A lower bound worked in full for the ozone radical cation (O₃⁺), (5e, 4o)

The model geometry is C2v, with these bond lengths in Å: O1–O2, O2–O3 1.19. Angle: O1–O2–O3 136°. H is the Coulomb Hamiltonian of 5 electrons in the 4 natural orbitals of a ²A₁ CASSCF/def2-SVP solution, with 9 inner orbitals (5 a₁, 4 b₂) kept full.

Orbitals (C2v labels; main atomic weights):
1 (b₁): π(O–O); O2 2p 74%, O1/O3 2p 25%
2 (a₂): nonbonding π; O1/O3 2p 100%
3 (a₁): in-plane π*(O–O); O1/O3 2p 62%, O2 2p 30%
4 (b₁): π*(O–O); O1/O3 2p 73%, O2 2p 26%

With E_pq = Σ_σ a†_pσ a_qσ, and leaving out the constant energy of the nuclei and inner orbitals, H = Σ h_pq E_pq + ½ Σ (pq|rs)(E_pq E_rs − δ_qr E_ps). The integrals below, rounded to whole millihartrees (mEh), define this finite model, whose lower bounds say nothing about the continuum. Those not related to them by permutation symmetry are zero.
h₁₁ = −3188, h₂₂ = −2641, h₃₃ = −2856, h₄₄ = −2575, h₁₄ = −122
(11|11) = 660, (22|22) = 537, (33|33) = 539, (44|44) = 550, (11|22) = 435, (11|33) = 514, (11|44) = 512, (22|33) = 457, (22|44) = 528, (33|44) = 495
(12|12) = 84, (13|13) = 18, (14|14) = 116, (23|23) = 14, (24|24) = 246, (34|34) = 20
(11|14) = 130, (12|24) = −137, (13|34) = 5, (14|22) = −63, (14|33) = 35, (14|44) = −10

Enclose its lowest doublet energy E by a trial state and a certificate short enough to check.

Energy bounds are rounded outwards (lower ones down, upper ones up), and floors on eigenvalues and the certificate's constant are rounded down. Gaps come from the printed energies.

The determinant Φ with occupations |2210⟩ has E₀ = 2h₁₁ + 2h₂₂ + h₃₃ + (11|11) + (22|22) + 4(11|22) + 2(11|33) + 2(22|33) − 2(12|12) − (13|13) − (23|23) = −9835. These orthogonal functions have its spin:
E₄₂²Φ/2, with coupling to Φ (24|24) = 246, lies −2h₂₂ + 2h₄₄ − (22|22) + (44|44) − 4(11|22) + 4(11|44) − 2(22|33) + 2(33|44) + 2(12|12) − 2(14|14) + (23|23) − (34|34) = 459 above it
E₄₁²Φ/2, with coupling to Φ (14|14) = 116, lies −2h₁₁ + 2h₄₄ − (11|11) + (44|44) − 4(11|22) − 2(11|33) + 4(22|44) + 2(33|44) + 2(12|12) + (13|13) − 2(24|24) − (34|34) = 1124 above it
On Φ and these, H − E₀ has the lower triangle [0; 246, 459; 116, 84, 1124]. The coefficients 1, −0.42, −0.07 give E ≤ −9835 − 131.4656/1.1813 ≤ −9946.28. Full CI, which is numerically exact, gives E ≤ −9946.385, so the correlation energy E₀ − E is 111.385 mEh.

On 5 electrons, H is a sum over pairs of K = (h + h′)/4 + v, where h and h′ act on the pair's two electrons and v is their repulsion. A doublet has on average 4 singlet and 6 triplet pairs. Each costs at least K's lowest eigenvalue for its spin (the D condition). The normalized pair 11 has 2×(−3188)/4 + 660 = −934.0, and 12 has (−3188 − 2641)/4 + 435 ± 84. Here are K's blocks, as rounded lower triangles, each with a floor on its eigenvalues that was proved by exact elimination.
Singlet 11, 14, 22, 33, 44: [−934.0; 140.7, −812.8; 84.0, −193.7, −783.5; 18.0, 7.1, 14.0, −889.0; 116.0, −57.3, 246.0, 20.0, −737.5] ≥ −1127.9
Singlet 12, 24: [−938.3; −230.5, −530.0] ≥ −1042.1
Singlet 13, 34: [−979.0; 9.5, −842.8] ≥ −979.7
Singlet 23: at least −903.3
Triplet 12, 24: [−1106.3; −43.5, −1022.0] ≥ −1124.8
Triplet 13, 34: [−1015.0; 0.5, −882.8] ≥ −1015.1
Triplet 14: at least −1044.8
Triplet 23: at least −931.3
So E ≥ −4×1127.9 − 6×1124.8 = −11260.4, a gap of 1180% of the correlation energy.

Holes give the Q condition. The full shell has the Fock elements F₁₁ = −3188 + 660 + 2×435 − 84 + 2×514 − 18 + 2×512 − 116 = 176, F₂₂ = −2641 + 537 + 2×435 − 84 + 2×457 − 14 + 2×528 − 246 = 392, F₃₃ = −2856 + 539 + 2×514 − 18 + 2×457 − 14 + 2×495 − 20 = 563, F₄₄ = −2575 + 550 + 2×512 − 116 + 2×528 − 246 + 2×495 − 20 = 663 and F₁₄ = 74, and the energy tr(h + F) = −9466. Its 3 holes have −F for h and the same repulsion, and form 1.5 singlet and 1.5 triplet pairs.
Singlet 11, 14, 22, 33, 44: [484.0; 131.5, 208.5; 84.0, −193.7, 145.0; 18.0, 7.1, 14.0, −24.0; 116.0, −66.5, 246.0, 20.0, −113.0] ≥ −268.8
Singlet 12, 24: [235.0; −237.0, 246.5] ≥ 3.6
Singlet 13, 34: [162.5; 3.0, −98.0] ≥ −98.1
Singlet 23: −6.5
Triplet 12, 24: [67.0; −37.0, −245.5] ≥ −249.9
Triplet 13, 34: [126.5; 7.0, −138.0] ≥ −138.2
Triplet 14: −23.5
Triplet 23: −34.5
So E ≥ −9466 − 1.5×268.8 − 1.5×249.9 ≥ −10244.1, a gap of 267%.

Subtracting squares first does better. Let γ_pq = ⟨E_pq⟩ and Γ_pq,rs = Σ_στ ⟨a†_pσ a†_qτ a_sτ a_rσ⟩ = Γ_qp,sr = Γ_rs,pq in a real state, so that ⟨H⟩ = Σ h_pq γ_pq + ½ Σ (pr|qs) Γ_pq,rs. ‖B‖² is ⟨B†B⟩ summed over any spin components, P†_pq = a†_p↑a†_q↓ + a†_q↑a†_p↓ (one term if p = q), T†_pq creates a normalized triplet pair, and σ_pq = a†_p σ a_q with Pauli's matrices.
s₁ = ‖P†₁₂ − 0.81P†₂₄‖² = 3.3122 − γ₁₁ − 1.6561γ₂₂ − 0.6561γ₄₄ + 1.62γ₁₄ + Γ₁₂,₁₂ + Γ₁₂,₂₁ + 0.6561Γ₂₄,₂₄ + 0.6561Γ₂₄,₄₂ − 1.62Γ₁₂,₂₄ − 1.62Γ₁₂,₄₂
s₂ = ‖σ₁₂ + 0.03σ₂₁‖² = 0.0027γ₁₁ + 3γ₂₂ − 2.0018Γ₁₂,₁₂ − 1.0009Γ₁₂,₂₁ − 0.18Γ₁₁,₂₂
s₃ = ‖P†₁₁ + 0.58P†₂₂ + 0.31P†₄₄‖² = 1.4325 − γ₁₁ − 0.3364γ₂₂ − 0.0961γ₄₄ + 0.5Γ₁₁,₁₁ + 0.1682Γ₂₂,₂₂ + 0.04805Γ₄₄,₄₄ + 0.58Γ₁₁,₂₂ + 0.31Γ₁₁,₄₄ + 0.1798Γ₂₂,₄₄
s₄ = ‖P†₁₄ − 0.78P†₂₂ − 0.36P†₄₄ − 0.06P†₃₃‖² = 2.7416 − γ₁₁ − 0.6084γ₂₂ − 0.0036γ₃₃ − 1.1296γ₄₄ + 0.72γ₁₄ + Γ₁₄,₁₄ + Γ₁₄,₄₁ + 0.3042Γ₂₂,₂₂ + 0.0018Γ₃₃,₃₃ + 0.0648Γ₄₄,₄₄ − 1.56Γ₁₄,₂₂ − 0.12Γ₁₄,₃₃ − 0.72Γ₁₄,₄₄ + 0.0468Γ₂₂,₃₃ + 0.2808Γ₂₂,₄₄ + 0.0216Γ₃₃,₄₄
s₅ = ‖P†₁₁ + 0.82P†₁₄ + 0.13P†₃₃‖² = 2.3617 − 1.6724γ₁₁ − 0.0169γ₃₃ − 0.6724γ₄₄ − 1.64γ₁₄ + 0.5Γ₁₁,₁₁ + 0.6724Γ₁₄,₁₄ + 0.6724Γ₁₄,₄₁ + 0.00845Γ₃₃,₃₃ + 1.64Γ₁₁,₁₄ + 0.13Γ₁₁,₃₃ + 0.2132Γ₁₄,₃₃
s₆ = ‖E₂₄ + 0.39E₄₂ − 0.33E₁₂ − 0.14E₂₁‖² = 0.0196γ₁₁ + 0.261γ₂₂ + γ₄₄ − 0.28γ₁₄ + 0.1285Γ₁₂,₂₁ + 1.1521Γ₂₄,₄₂ + 0.0924Γ₁₁,₂₂ − 0.5374Γ₁₂,₂₄ − 0.7692Γ₁₄,₂₂ + 0.78Γ₂₂,₄₄
s₇ = ‖σ₁₄ + 0.3σ₂₂ − 0.14σ₄₁‖² = 0.0588γ₁₁ + 0.27γ₂₂ + 3γ₄₄ − 2.0392Γ₁₄,₁₄ − 1.0196Γ₁₄,₄₁ − 0.27Γ₂₂,₂₂ + 0.84Γ₁₁,₄₄ − 1.032Γ₁₂,₂₄ − 0.516Γ₁₂,₄₂
s₈ = ‖σ₄₄ + 0.38σ₁₁‖² = 0.4332γ₁₁ + 3γ₄₄ − 0.4332Γ₁₁,₁₁ − 0.76Γ₁₄,₁₄ − 1.52Γ₁₄,₄₁ − 3Γ₄₄,₄₄
s₉ = ‖T†₁₃‖² = 3 − 1.5γ₁₁ − 1.5γ₃₃ + 0.5Γ₁₃,₁₃ − 0.5Γ₁₃,₃₁
s₁₀ = ‖P†₁₃ + 0.22P†₃₄‖² = 2.0968 − γ₁₁ − 1.0484γ₃₃ − 0.0484γ₄₄ − 0.44γ₁₄ + Γ₁₃,₁₃ + Γ₁₃,₃₁ + 0.0484Γ₃₄,₃₄ + 0.0484Γ₃₄,₄₃ + 0.44Γ₁₃,₃₄ + 0.44Γ₁₃,₄₃

In ⟨H⟩ − 90.8s₁ − 34.6s₂ − 111s₃ − 122s₄ − 121s₅ − 112s₆ − 56s₇ − 28.5s₈ − 32.2s₉ − 21s₁₀, these coefficients change:
constant: −3.3122×90.8 − 1.4325×111 − 2.7416×122 − 2.3617×121 − 3×32.2 − 2.0968×21 ≥ −1220.63
γ₁₁: −3188 + 90.8 − 0.0027×34.6 + 111 + 122 + 1.6724×121 − 0.0196×112 − 0.0588×56 − 0.4332×28.5 + 1.5×32.2 + 21 ≈ −2610.47
γ₂₂: −2641 + 1.6561×90.8 − 3×34.6 + 0.3364×111 + 0.6084×122 − 0.261×112 − 0.27×56 ≈ −2527.21
γ₃₃: −2856 + 0.0036×122 + 0.0169×121 + 1.5×32.2 + 1.0484×21 ≈ −2783.2
γ₄₄: −2575 + 0.6561×90.8 + 0.0961×111 + 1.1296×122 + 0.6724×121 − 112 − 3×56 − 3×28.5 + 0.0484×21 ≈ −2650.07
γ₁₄: −244 − 1.62×90.8 − 0.72×122 + 1.64×121 + 0.28×112 + 0.44×21 ≈ −239.9
Γ₁₁,₁₁: 330 − 0.5×111 − 0.5×121 + 0.4332×28.5 ≈ 226.35
Γ₁₂,₁₂: 435 − 90.8 + 2.0018×34.6 ≈ 413.46
Γ₁₂,₂₁: 84 − 90.8 + 1.0009×34.6 − 0.1285×112 ≈ 13.44
Γ₁₃,₁₃: 514 − 0.5×32.2 − 21 = 476.9
Γ₁₃,₃₁: 18 + 0.5×32.2 − 21 = 13.1
Γ₁₄,₁₄: 512 − 122 − 0.6724×121 + 2.0392×56 + 0.76×28.5 ≈ 444.49
Γ₁₄,₄₁: 116 − 122 − 0.6724×121 + 1.0196×56 + 1.52×28.5 ≈ 13.06
Γ₂₂,₂₂: 268.5 − 0.1682×111 − 0.3042×122 + 0.27×56 ≈ 227.84
Γ₂₄,₂₄: 528 − 0.6561×90.8 ≈ 468.43
Γ₂₄,₄₂: 246 − 0.6561×90.8 − 1.1521×112 ≈ 57.39
Γ₃₃,₃₃: 269.5 − 0.0018×122 − 0.00845×121 ≈ 268.26
Γ₃₄,₃₄: 495 − 0.0484×21 ≈ 493.98
Γ₃₄,₄₃: 20 − 0.0484×21 ≈ 18.98
Γ₄₄,₄₄: 275 − 0.04805×111 − 0.0648×122 + 3×28.5 ≈ 347.26
Γ₁₁,₁₄: 260 − 1.64×121 = 61.56
Γ₁₁,₂₂: 84 + 0.18×34.6 − 0.58×111 − 0.0924×112 ≈ 15.5
Γ₁₁,₃₃: 18 − 0.13×121 = 2.27
Γ₁₁,₄₄: 116 − 0.31×111 − 0.84×56 = 34.55
Γ₁₂,₂₄: −274 + 1.62×90.8 + 0.5374×112 + 1.032×56 ≈ −8.92
Γ₁₂,₄₂: −126 + 1.62×90.8 + 0.516×56 ≈ 49.99
Γ₁₃,₃₄: 10 − 0.44×21 = 0.76
Γ₁₃,₄₃: 70 − 0.44×21 = 60.76
Γ₁₄,₂₂: −274 + 1.56×122 + 0.7692×112 ≈ 2.47
Γ₁₄,₃₃: 10 + 0.12×122 − 0.2132×121 ≈ −1.16
Γ₁₄,₄₄: −20 + 0.72×122 = 67.84
Γ₂₂,₃₃: 14 − 0.0468×122 ≈ 8.29
Γ₂₂,₄₄: 246 − 0.1798×111 − 0.2808×122 − 0.78×112 ≈ 104.42
Γ₃₃,₄₄: 20 − 0.0216×122 ≈ 17.36
Sharing each, unrounded, among its equal moments gives new integrals, and a new K.
Singlet 11, 14, 22, 33, 44: [−852.54; 1.12, −857.58; 15.50, 1.75, −807.93; 2.27, −0.82, 8.29, −855.08; 34.55, 5.56, 104.42, 17.36, −630.51] ≥ −858.57
Singlet 12, 24: [−857.52; −9.45, −768.50] ≥ −858.52
Singlet 13, 34: [−858.42; 0.77, −845.35] ≥ −858.47
Singlet 23: at least −856.61
Triplet 12, 24: [−884.40; 0.53, −883.29] ≥ −884.62
Triplet 13, 34: [−884.62; −0.01, −883.32] ≥ −884.63
Triplet 14: at least −883.70
Triplet 23: at least −884.61
So E ≥ −1220.63 − 4×858.57 − 6×884.63 = −9962.69, a gap of 15%, and with the short trial state −9962.69 ≤ E ≤ −9946.28.

What each square buys, with the weights optimized afresh each time:
square | E ≥ with those up to it | E ≥ with all but it
s₁ | −10923 | −10181
s₂ | −10578 | −10080.4
s₃ | −10468 | −10089.7
s₄ | −10441 | −10122.9
s₅ | −10333 | −10288
s₆ | −10182 | −10327
s₇ | −10070.3 | −10123.5
s₈ | −10036.2 | −10041.6
s₉ | −10004.7 | −10016.2
s₁₀ | −9960.3 | −10004.7

A semidefinite program over all squares of aa, a†a† and a†a (DQG) certifies −9953.38 (a gap of 6.3%, in 0.07 s). Adding T1 and T2′, the sums of two squares of cubic operators whose three-electron terms cancel, gives −9946.387 (within 0.002 mEh).